Thermal correlation of the spin-½ XYZ model on the ruby lattice at T = 25

The infinite ruby lattice has sites A to F in each cell (x,y). The bonds are A–B, A–C, A–D(−1,0), A–E(0,−1), B–C, B–D, B–F(0,−1), C–E, C–F(−1,0), D–E, D–F, E–F and their translates, where a bare letter means cell 0. Each site has Pauli matrices X, Y, Z, and H is the sum of −XᵢXⱼ − 2 YᵢYⱼ − 3 ZᵢZⱼ over bonds. Bound ⟨Z₁Z₂⟩, where spin 1 is on A and spin 2 is on B, in any equilibrium state at temperature T = 25 that has all of H's symmetries.

Bounds are rounded outwards (lower ones down, upper ones up), unless marked "about". Gaps come from the printed numbers.

In equilibrium no local operator a can lower the free energy, which gives the energy–entropy balance ⟨a†[H,a]⟩/T ≥ ⟨a†a⟩ ln(⟨a†a⟩/⟨aa†⟩). The right side is convex, and so at least its tangent (1 + t)⟨a†a⟩ − c⟨aa†⟩ whenever c ≥ eᵗ.

Number the nearby sites 3 = C, 4 = D(−1,0), 5 = E(0,−1), 6 = D, 7 = F(0,−1). Then [H, X₁] = 4iZ₁Y₂ − 6iY₁Z₂ + 4iZ₁Y₃ − 6iY₁Z₃ + 4iZ₁Y₄ − 6iY₁Z₄ + 4iZ₁Y₅ − 6iY₁Z₅ and [H, Z₁] = 2iY₁X₂ − 4iX₁Y₂ + 2iY₁X₃ − 4iX₁Y₃ + 2iY₁X₄ − 4iX₁Y₄ + 2iY₁X₅ − 4iX₁Y₅, and so on. Symmetry, with complex conjugation, reduces the averages needed below to m₁ = ⟨Z₁Z₂⟩, m₂ = ⟨X₁X₂⟩, m₃ = ⟨Y₁Y₂⟩, m₄ = ⟨Y₁Y₄⟩, m₅ = ⟨Z₁Z₄⟩, m₆ = ⟨Y₂Y₄⟩, m₇ = ⟨Y₂Y₅⟩, m₈ = ⟨Z₂Z₄⟩, m₉ = ⟨Z₂Z₅⟩, m₁₀ = ⟨X₁X₄⟩, m₁₁ = ⟨X₂X₄⟩ and m₁₂ = ⟨X₂X₅⟩. Each inequality is scaled to whole numbers.

For a lower bound:
The positive operator (1 + Z₂Z₃)(1 + Z₁Z₃) gives 1 + 3m₁ ≥ 0.
So m₁ ≥ −1/3.

For an upper bound:
a = −iY₂ + X₁Z₂ − iY₁ + Z₁X₂ has ⟨a†a⟩ = 4 + 4m₁ − 4m₂ + 4m₃, ⟨aa†⟩ = 4 − 4m₁ + 4m₂ + 4m₃ and ⟨a†[H,a]⟩ = 16 + 64m₁ − 16m₂ + 48m₃ + 32m₄ + 48m₅ + 16m₆ + 16m₇ + 24m₈ + 24m₉ + 16m₁₀ − 8m₁₁ − 8m₁₂, and with t = 1, c = 11/4 gives 91 − 411m₁ + 459m₂ + 123m₃ + 32m₄ + 48m₅ + 16m₆ + 16m₇ + 24m₈ + 24m₉ + 16m₁₀ − 8m₁₁ − 8m₁₂ ≥ 0.
a = −iY₂ − X₁Z₂ + iY₁ + Z₁X₂ has ⟨a†a⟩ = 4 + 4m₁ + 4m₂ − 4m₃, ⟨aa†⟩ = 4 − 4m₁ − 4m₂ − 4m₃ and ⟨a†[H,a]⟩ = 32 + 80m₁ + 48m₂ − 32m₃ + 32m₄ + 48m₅ − 16m₆ − 16m₇ + 24m₈ + 24m₉ + 16m₁₀ + 8m₁₁ + 8m₁₂, and with t = 1, c = 11/4 gives 107 − 395m₁ − 427m₂ − 107m₃ + 32m₄ + 48m₅ − 16m₆ − 16m₇ + 24m₈ + 24m₉ + 16m₁₀ + 8m₁₁ + 8m₁₂ ≥ 0.
The positive operator (1 − X₁X₄)(1 − Y₁Y₄) gives 1 − m₄ − m₅ − m₁₀ ≥ 0.
The positive operator (1 − Z₂Z₄)(1 − Z₁Z₄) gives 1 + m₁ − m₅ − m₈ ≥ 0.
Added with weights 10, 11, 336, 504, these make 2927 − 7951m₁ − 107m₂ + 53m₃ + 336m₄ + 168m₅ − 16m₆ − 16m₇ + 504m₉ + 8m₁₁ + 8m₁₂ ≥ 0. As no m exceeds 1 in size, m₁ ≤ 4143/7951, about 0.521.

Imposing this for every a on k connected sites, at 12 equally spaced t up to ±0.6875, with stationarity and positive density matrices on k + 1 sites, is a semidefinite program. Gaps are relative to a 14-site cluster's uncertified 0.13.
k | shapes of k sites | unknown averages | m₁ ≥ | m₁ ≤ | gap | time
1 | 1 | 6 | −1.000 | 1.000 | 1538% | 0.1 s
2 | 2 | 15 | −0.002 | 0.300 | 232% | 0.3 s
3 | 4 | 213 | 0.067 | 0.224 | 121% | 10 s

At k = 3, the range is [−0.334, 1.000] without the balance inequalities, [0.051, 0.575] with only the negative t, [0.056, 0.225] with only the positive t, and [0.064, 0.232] with four t up to ±0.5625. Leaving out stationarity changes neither end by as much as 0.001. At other temperatures, with the t spaced to suit, it is [0.027, 0.035] at T = 100, [0.049, 0.082] at T = 50, [0.028, 0.609] at T = 25/2 and [−0.115, 0.930] at T = 25/4.